A sum of squares for the Hubbard model on a trigonal bipyramid

The operator cᵢσ removes an electron of spin σ, with nᵢσ = c†ᵢσcᵢσ and nᵢ = nᵢ↑ + nᵢ↓. Summing over both spins, over all sites and over the bonds 1–2, 1–3, 1–4, 1–5, 2–3, 2–4, 2–5, 3–4, 3–5, H = −Σ t(c†ᵢσcⱼσ + h.c.) + Σ U nᵢ↑nᵢ↓. There are N particles. Enclose the lowest eigenvalue E₀ for
  t = −1 on 1–2, 1–3, 2–3 and 3 elsewhere; U = 1; N = 5

Bounds are rounded outwards (lower ones down, upper ones up). Unless stated otherwise, percentages come from the rounded numbers as printed.

The aim is to write the energy as a constant plus squares A†A, whose means cannot be negative. H is unchanged by complex conjugation, ↑ ↔ ↓ and the site permutations (1 2 3), (1 2) and (4 5). Average the ground state over the group that these generate, and write ≃ between operators that then have equal means. Then H ≃ 12c†₁↑c₂↑ − 72c†₁↑c₄↑ + 3n₁↑n₁↓ + 2n₄↑n₄↓. Take
  A₁ = 3c₁↑ + 3c₂↑ + 3c₃↑ − 2c₄↑ − 4c₅↑
    A₁†A₁ = 9n₁↑ + 9n₂↑ + 9n₃↑ + 4n₄↑ + 16n₅↑ + (9c†₁↑c₂↑ + 9c†₁↑c₃↑ − 6c†₁↑c₄↑ − 12c†₁↑c₅↑ + 9c†₂↑c₃↑ − 6c†₂↑c₄↑ − 12c†₂↑c₅↑ − 6c†₃↑c₄↑ − 12c†₃↑c₅↑ + 8c†₄↑c₅↑ + h.c.) ≃ 27n₁↑ + 20n₄↑ + 54c†₁↑c₂↑ − 108c†₁↑c₄↑ + 16c†₄↑c₅↑
  A₂ = 4c†₁↑ + 10c†₂↑ + 4c†₃↑ + 8c†₄↑ + 8c†₅↑ + n₁↓c†₁↑ − 2n₂↓c†₂↑
    A₂†A₂ = 260 − 16n₁↑ + 9n₁↓ − 100n₂↑ − 36n₂↓ − 16n₃↑ − 64n₄↑ − 64n₅↑ − 9n₁↑n₁↓ + 36n₂↑n₂↓ − (40c†₁↑c₂↑ + 16c†₁↑c₃↑ + 32c†₁↑c₄↑ + 32c†₁↑c₅↑ + 40c†₂↑c₃↑ + 80c†₂↑c₄↑ + 80c†₂↑c₅↑ + 32c†₃↑c₄↑ + 32c†₃↑c₅↑ + 64c†₄↑c₅↑ + 10n₁↓c†₁↑c₂↑ + 4n₁↓c†₁↑c₃↑ + 8n₁↓c†₁↑c₄↑ + 8n₁↓c†₁↑c₅↑ − 8n₂↓c†₁↑c₂↑ − 8n₂↓c†₂↑c₃↑ − 16n₂↓c†₂↑c₄↑ − 16n₂↓c†₂↑c₅↑ − 2n₁↓n₂↓c†₁↑c₂↑ + h.c.) ≃ 260 − 159n₁↑ − 128n₄↑ − 192c†₁↑c₂↑ − 576c†₁↑c₄↑ − 128c†₄↑c₅↑ + 27n₁↑n₁↓ + 4n₁↑c†₁↓c₂↓ + 32n₁↑c†₁↓c₄↓ + 4n₁↑n₂↑c†₁↓c₂↓
  A₃ = c†₂↑c₄↑ − 2n₂↑n₂↓
    A₃†A₃ = n₄↑ + 4n₂↑n₂↓ − n₂↑n₄↑ − (2n₂↓c†₂↑c₄↑ + h.c.) ≃ n₄↑ + 4n₁↑n₁↓ − n₁↑n₄↑ − 4n₁↑c†₁↓c₄↓
  (Σn − 5) ≃ −5 + 6n₁↑ + 4n₄↑, whose mean is 0
Let W = 8A₁†A₁ + A₂†A₂ + 8A₃†A₃ − 10(Σn − 5), and compare it with the energy term by term:
operator | coefficient in W | in 20H
c†₁↑c₂↑ | 8·54 − 192 = 240 | 240
c†₁↑c₄↑ | 8·(−108) − 576 = −1440 | −1440
n₁↑n₁↓ | 27 + 8·4 = 59 | 60
n₄↑n₄↓ | 0 | 40
n₁↑ | 8·27 − 159 − 10·6 = −3 | 0
n₄↑ | 8·20 − 128 + 8 − 10·4 = 0 | 0
c†₄↑c₅↑ | 8·16 − 128 = 0 | 0
n₁↑c†₁↓c₂↓ | 4 | 0
n₁↑c†₁↓c₄↓ | 32 + 8·(−4) = 0 | 0
n₁↑n₂↑c†₁↓c₂↓ | 4 | 0
n₁↑n₄↑ | 8·(−1) = −8 | 0
1 | 260 − 10·(−5) = 310 | 0
So 20H ≃ W − 310 + 3n₁↑ + n₁↑n₁↓ + 8n₁↑n₄↑ + 40n₄↑n₄↓ − 4n₁↑c†₁↓c₂↓ − 4n₁↑n₂↑c†₁↓c₂↓. As ⟨W⟩ ≥ 0 and products of n's have means in [0, 1] and the other terms in [−½, ½], E₀ ≥ (−310 − 2 − 2)/20 = −157/10 = −15.7.

For an upper bound, take the product (unnormalized; a ket lists its sites' occupations 0, ↑, ↓ or 2, and its own creation operators stand in the order of those sites, ↑ before ↓):
  4|2↑0⟩ + 3|20↑⟩ − 4|↑20⟩ − 7|↑↑↓⟩ + 3|↑↓↑⟩ − 5|↑02⟩ + 3|↓↑↑⟩ − 3|02↑⟩ + 5|0↑2⟩ on sites 1, 2 and 5, with ⟨c†₁↑c₂↑⟩ = −43/167, ⟨c†₁↓c₂↓⟩ = 34/167, ⟨c†₁↑c₅↑⟩ = ⟨c†₂↑c₅↑⟩ = 59/167, ⟨c†₁↓c₅↓⟩ = ⟨c†₂↓c₅↓⟩ = 58/167, ⟨n₁↑n₁↓⟩ = ⟨n₂↑n₂↓⟩ = 25/167, ⟨n₅↑n₅↓⟩ = 50/167
  |20⟩ + |↑↓⟩ − |↓↑⟩ + |02⟩ on sites 3 and 4, with ⟨c†₃↑c₄↑⟩ = ⟨c†₃↓c₄↓⟩ = 1/2, ⟨n₃↑n₃↓⟩ = ⟨n₄↑n₄↓⟩ = 1/4
The blocks are created one after another. Between two of them, hopping has mean 0, and densities are independent. This gives 2·(−43/167) + 2·(34/167) − 12·(59/167) − 12·(58/167) − 12·(1/2) = −2424/167 from the hopping and 2·(25/167) + 2·(1/4) + 50/167 = 367/334 from the interaction. So ⟨H⟩ = −4481/334 ≤ −13.4161.

Hence −15.7 ≤ E₀ ≤ −13.4161, a gap of 16% of the energy that the trial state gains by hopping (14.515). Numerically (uncertified) E₀ ≈ −14.5335, so the lower bound has 51% of the slack. Of the unrounded lower bound's slack in the ground state, in shares rounded to add up, the squares in turn hold 2%, 14%, 38%, and the leftover terms 46%.